The ground state's angular momentum in a quantum ring in a non-uniform field

The Hamiltonian H = (−i∇ − A)² acts on the continuum ring 2/3 < r < 1, with ∂ψ/∂r = 0 at r = 2/3 and ψ = 0 at r = 1. The field is B = 6 − 8r², in the hole too, so A_φ = 3r − 2r³. Which angular factor e^(imφ) has the lowest level E, and what is E?

Bounds are rounded outwards (lower ones down, upper ones up). Gaps come from the printed numbers.

The enclosed flux is Φ = 3r² − 2r⁴ quanta, and sector m has the potential (m − Φ)²/r². Since 76/81 ≤ Φ ≤ 1.125, any m < 0 or m > 2 has a higher potential everywhere than the nearer of those two, and can't be lowest. Put r = 2/3 + (1/3)x and call the radial function f(x). For f > 0 obeying the boundary conditions, a sector's lowest level lies within the range of Hf/f (Barta). When its numerator and denominator are expanded in x^j(1 − x)^(n − j), with n the larger degree, Hf/f is a weighted mean of the ratios of their coefficients. Numerical solutions suggest separating the sectors at 27.

m = 1: Hf = [−(26244 + 26244x + 6561x²)f″ − (13122 + 6561x)f′ + (25 − 440x + 2146x² − 1688x³ − 947x⁴ + 496x⁵ + 340x⁶ + 64x⁷ + 4x⁸)f]/(2916 + 2916x + 729x²), with f′(0) = 0.
  f = (1 − x)(17 + 17x − 7x² − 5x³ + 2x⁴), f′ = −48x + 6x² + 28x³ − 10x⁴,
  Hf/f = (1260137 + 2827297x + 894879x² − 763457x³ − 385617x⁴ − 7461x⁵ + 33573x⁶ + 4755x⁷ − 5598x⁸ − 1088x⁹ + 332x¹⁰ + 108x¹¹ + 8x¹²)/(49572 + 99144x + 41553x² − 22599x³ − 13851x⁴ + 2187x⁵ + 1458x⁶).
The ratios are 1260137/49572 ≈ 25.42, 17948941/694008 ≈ 25.86, 115164188/4403889 ≈ 26.15, 440916808/16751691 ≈ 26.32, 1123284645/42549543 ≈ 26.40, 2007845145/76042719 ≈ 26.40, 2583556074/98065809 ≈ 26.35, 2412008604/91968453 ≈ 26.23, 1621772280/62263161 ≈ 26.05, 765829080/29682693 ≈ 25.80, 241016148/9460962 ≈ 25.47, 45362754/1810836 ≈ 25.05, 3857868/157464 ≈ 24.50, all below 27.

m = 0: Hf = [−(13122 + 6561x)f″ − 6561f′ + (2888 + 1900x − 1578x² − 1351x³ + 40x⁴ + 228x⁵ + 56x⁶ + 4x⁷)f]/(1458 + 729x).
  f = (1 − x)(17 + 17x − 9x² − x³), f′ = −52x + 24x² + 4x³,
  Hf/f = (731440 + 816228x + 84458x² − 69781x³ − 9985x⁴ + 18293x⁵ + 5819x⁶ − 1072x⁷ − 664x⁸ − 92x⁹ − 4x¹⁰)/(24786 + 37179x − 729x² − 8019x³ − 729x⁴).
The ratios are 731440/24786 ≈ 29.51, 8130628/285039 ≈ 28.52, 40345310/1449252 ≈ 27.84, 117762891/4298913 ≈ 27.39, 224031924/8250822 ≈ 27.15, 290390238/10717029 ≈ 27.10, 259864362/9546984 ≈ 27.22, 158628699/5761287 ≈ 27.53, 63262620/2254068 ≈ 28.07, 14897844/516132 ≈ 28.86, 1574640/52488 ≈ 30.00, all above 27.

m = 2: Hf = [−(26244 + 26244x + 6561x²)f″ − (13122 + 6561x)f′ + (7396 − 7568x + 5548x² + 904x³ − 623x⁴ + 496x⁵ + 340x⁶ + 64x⁷ + 4x⁸)f]/(2916 + 2916x + 729x²).
  f = (1 − x)(21 + 21x − 8x² − 6x³ + 2x⁴), f′ = −58x + 6x² + 32x³ − 10x⁴,
  Hf/f = (1677468 + 3486840x + 1236856x² − 517562x³ − 306333x⁴ − 58323x⁵ + 28212x⁶ + 10062x⁷ − 5514x⁸ − 1476x⁹ + 264x¹⁰ + 104x¹¹ + 8x¹²)/(61236 + 122472x + 53217x² − 25515x³ − 17496x⁴ + 1458x⁵ + 1458x⁶).
The ratios are 1677468/61236 ≈ 27.39, 23616456/857304 ≈ 27.55, 150304984/5441985 ≈ 27.62, 572670158/20714535 ≈ 27.65, 1456369389/52667334 ≈ 27.65, 2606493357/94243662 ≈ 27.66, 3368207691/121718214 ≈ 27.67, 3167749539/114336360 ≈ 27.71, 2152514169/77536440 ≈ 27.76, 1030764447/37022994 ≈ 27.84, 330199821/11816361 ≈ 27.94, 63530163/2263545 ≈ 28.07, 5550606/196830 ≈ 28.20, all above 27.

So the ground state has m = 1. Polynomials fitted to flatten Hf/f about the numerical energies, checked exactly, for it and for m = 2, which lies about 1.57 higher:
degree | E ≥ | E ≤ | m = 2 level ≥ | ≤ | E's gap/splitting | seconds
3 | 24.5 | 29.1 | 25.5 | 31.7 | 2.9 | 0.006
4 | 25.1 | 28.3 | 26.5 | 30.4 | 2.0 | 0.01
6 | 26.055 | 26.072 | 27.618 | 27.655 | 0.011 | 0.02
8 | 26.06357 | 26.06377 | 27.63644 | 27.63655 | 1.3e-4 | 0.03
11 | 26.06367099 | 26.06367116 | 27.63649605 | 27.63649645 | 1.1e-7 | 0.05

The candidate sectors' lowest levels are about 27.948 (m = 0), 26.064 (m = 1) and 27.636 (m = 2).

The lowest sector as B is scaled:
factor | m | lower | upper
0.3 | 0 | 26.2248 | 26.2249
0.55 | 1 | 26.3688 | 26.3689
0.85 | 1 | 26.0801 | 26.0802
1 | 1 | 26.0636 | 26.0637
1.1 | 1 | 26.0999 | 26.1000
So E is lower at factor 0.85 than at 0.55, although the field is stronger.